A semiclassical series with a proved remainder for a deep well in hyperbolic space

(a) A particle in four-dimensional hyperbolic space of curvature −1 has H = −∇² + V with V = g²F² and F = (cosh²r + 2) tanh r (ħ²/2m = 1), where r is the distance from a fixed point. E₀ is its lowest energy. Enclose E₀ for every g > 0.
(b) As in (a), with F = (cosh²r + 3) tanh r.
(c) As in (a), with F = (cosh²r + 4) tanh r.

Bounds are rounded outwards (lower ones down, upper ones up). Percentage gaps come from the rounded numbers as printed.

(a) The ground state has no node, so work among radial states. Here ∇²ψ = ψ″ + 3ψ′ coth r, with weight sinh³r. Put y = sech²r ∈ (0, 1], so that y′ = −2y tanh r, tanh²r = 1 − y.

If exp(−∫W) decays, E₀ lies between the extremes of the local energy U = V + div W − W², where div W = W′ + 3W coth r. With W = gF + W₁, U = g(div F − 2FW₁) + A, where A = div W₁ − W₁². F grows while the corrections stay bounded, so the decay is assured.

Here div F = 5/y + 5 + 2y, which is 12 where F = 0. W₁ = −((2y − 5)/(2(1 + 2y))) tanh r makes the bracket equal to that everywhere, and A = −(−5 − 151y + 80y² + 4y³)/(4(1 + 2y)²). Now
  (1 + 2y)²(A − 5/4) = 131y/4 − 25y² − y³ = y(1 − y)(26 + y) + 27y/4 ≥ 0
  (1 + 2y)²(17/4 − A) = 3 − 83y/4 + 37y² + y³ = (6889/192)(y − 24/83)² + 215y²/192 + y³ ≥ 0
so 12g + 5/4 ≤ E₀ ≤ 12g + 17/4.

Next add W₂/g, with W₂ = (A − 2)/(2F) = (y(−3 + 116y + 4y²)/(8(1 + 2y)³)) tanh r. Then U = 12g + 2 + B/g − W₂²/g², where B = div W₂ − 2W₁W₂ = −3y(−1 + 64y − 212y² + 32y³)/(2(1 + 2y)⁴). Now
  (1 + 2y)⁴(B + 3/8) = 3/8 + 9y/2 − 87y² + 330y³ − 42y⁴ = (y − 1/6)²[y(316 − 42y) + 23/2] + 8(y − 1/36)² + 4/81 ≥ 0
  (1 + 2y)⁴(13/6 − B) = 13/6 + 95y/6 + 148y² − 746y³/3 + 248y⁴/3 = (1 − y)[y²(166 − 248y/3) + 18y + 13/6] ≥ 0
  (1 + 2y)⁶(1/8 − W₂²) = 1/8 + 3y/2 + 471y²/64 + 1985y³/64 − 763y⁴/4 + 1755y⁵/8 + 89y⁶/4 + y⁷/4 = y²(y − 1/2)²(471/16 + 3869y/16 + 45y²/2 + y³/4) + 16y⁴ + 3y/2 + 1/8 ≥ 0
so 12g + 2 − 3/(8g) − 1/(8g²) ≤ E₀ ≤ 12g + 2 + 13/(6g).

The earlier formula gives the better lower bound at g = 1/2, and the better upper bound at g = 1/2. At three couplings, the best bounds on E₀ and their gap as a share of the energy itself are
g | lower | upper | numerical (uncertified) | gap
1/2 | 7.25 | 10.25 | 9.59 | 31%
2 | 25.78 | 27.09 | 26.82 | 4.9%
8 | 97.95 | 98.28 | 98.26 | 0.34%

(b) Here div F = 5/y + 8 + 3y, which is 16 where F = 0. W₁ = −((3y − 5)/(2(1 + 3y))) tanh r makes the bracket equal to that everywhere, and A = −(−5 − 209y + 141y² + 9y³)/(4(1 + 3y)²). Now
  (1 + 3y)²(A − 1) = 1/4 + 185y/4 − 177y²/4 − 9y³/4 = (1 − y)(1/4 + 93y/2 + 9y²/4) ≥ 0
  (1 + 3y)²(33/8 − A) = 23/8 − 55y/2 + 579y²/8 + 9y³/4 = (3025/46)(y − 23/110)² + 1217y²/184 + 9y³/4 ≥ 0
so 16g + 1 ≤ E₀ ≤ 16g + 33/8.

Next add W₂/g, with W₂ = (A − 1)/(2F) = (y(1 + 186y + 9y²)/(8(1 + 3y)³)) tanh r. Then U = 16g + 1 + B/g − W₂²/g², where B = div W₂ − 2W₁W₂ = −y(1 + 271y − 1281y² + 225y³)/(2(1 + 3y)⁴). Now
  (1 + 3y)⁴(B + 1/3) = 1/3 + 7y/2 − 235y²/2 + 1353y³/2 − 171y⁴/2 = (y − 1/10)²[y(3297/5 − 171y/2) + 3047/200] + (10859/60000 − 47y/1000) ≥ 0
  (1 + 3y)⁴(13/8 − B) = 13/8 + 20y + 893y²/4 − 465y³ + 1953y⁴/8 = (1953/8)y²(y − 20/21)² + 13/8 + 20y + 51y²/28 ≥ 0
  (1 + 3y)⁶(1/9 − W₂²) = 1/9 + 2y + 959y²/64 + 3469y³/64 − 12801y⁴/32 + 20817y⁵/32 + 8451y⁶/64 + 81y⁷/64 = (y − 1/3)²(1 + 24y + 4983y²/64 + 47295y³/64 + 8505y⁴/64 + 81y⁵/64) + 64y²/3 ≥ 0
so 16g + 1 − 1/(3g) − 1/(9g²) ≤ E₀ ≤ 16g + 1 + 13/(8g).

The earlier formula gives the better lower bound at g = 1/2, 2 and 8, and the better upper bound at g = 1/2. At three couplings, the best bounds on E₀ and their gap as a share of the energy itself are
g | lower | upper | numerical (uncertified) | gap
1/2 | 9.0 | 12.2 | 10.8 | 30%
2 | 33.00 | 33.82 | 33.71 | 2.4%
8 | 129.000 | 129.204 | 129.190 | 0.16%

(c) Here div F = 5/y + 11 + 4y, which is 20 where F = 0. W₁ = −((4y − 5)/(2(1 + 4y))) tanh r makes the bracket equal to that everywhere, and A = −(−5 − 267y + 216y² + 16y³)/(4(1 + 4y)²). Now
  (1 + 4y)²(A − 2/5) = 17/20 + 1271y/20 − 302y²/5 − 4y³ = (1 − y)(17/20 + 322y/5 + 4y²) ≥ 0
  (1 + 4y)²(98/25 − A) = 267/100 − 3539y/100 + 2918y²/25 + 4y³ = (y − 3/20)²(347/3 + 4y) + (169/75)(y − 9/52)² ≥ 0
so 20g + 2/5 ≤ E₀ ≤ 20g + 98/25.

Next add W₂/g, with W₂ = (A − 2/5)/(2F) = (y(17 + 1288y + 80y²)/(40(1 + 4y)³)) tanh r. Then U = 20g + 2/5 + B/g − W₂²/g², where B = div W₂ − 2W₁W₂ = −y(17 + 1762y − 10720y² + 2016y³)/(10(1 + 4y)⁴). Now
  (1 + 4y)⁴(B + 1/4) = 1/4 + 23y/10 − 761y²/5 + 1136y³ − 688y⁴/5 = (y − 1/12)²[y(16696/15 − 688y/5) + 514/15] + 13/1080 + 38y/135 ≥ 0
  (1 + 4y)⁴(6/5 − B) = 6/5 + 209y/10 + 1457y²/5 − 3824y³/5 + 2544y⁴/5 = (2544/5)y²(y − 239/318)² + 6/5 + 209y/10 + 3179y²/795 ≥ 0
  (1 + 4y)⁶(2/25 − W₂²) = 2/25 + 48y/25 + 30431y²/1600 + 120337y³/1600 − 70397y⁴/100 + 70063y⁵/50 + 11312y⁶/25 + 4y⁷ = y²(y − 1/4)²(327/4 + 6513y/4 + 11362y²/25 + 4y³) + 1391y²/100 + 358y³/25 + 48y/25 + 2/25 ≥ 0
so 20g + 2/5 − 1/(4g) − 2/(25g²) ≤ E₀ ≤ 20g + 2/5 + 6/(5g).

The earlier formula gives the better lower bound at g = 1/4, 1 and 4, and the better upper bound at g = 1/4. At three couplings, the best bounds on E₀ and their gap as a share of the energy itself are
g | lower | upper | numerical (uncertified) | gap
1/4 | 5.40 | 8.92 | 7.72 | 46%
1 | 20.40 | 21.60 | 21.44 | 5.6%
4 | 80.40 | 80.70 | 80.68 | 0.37%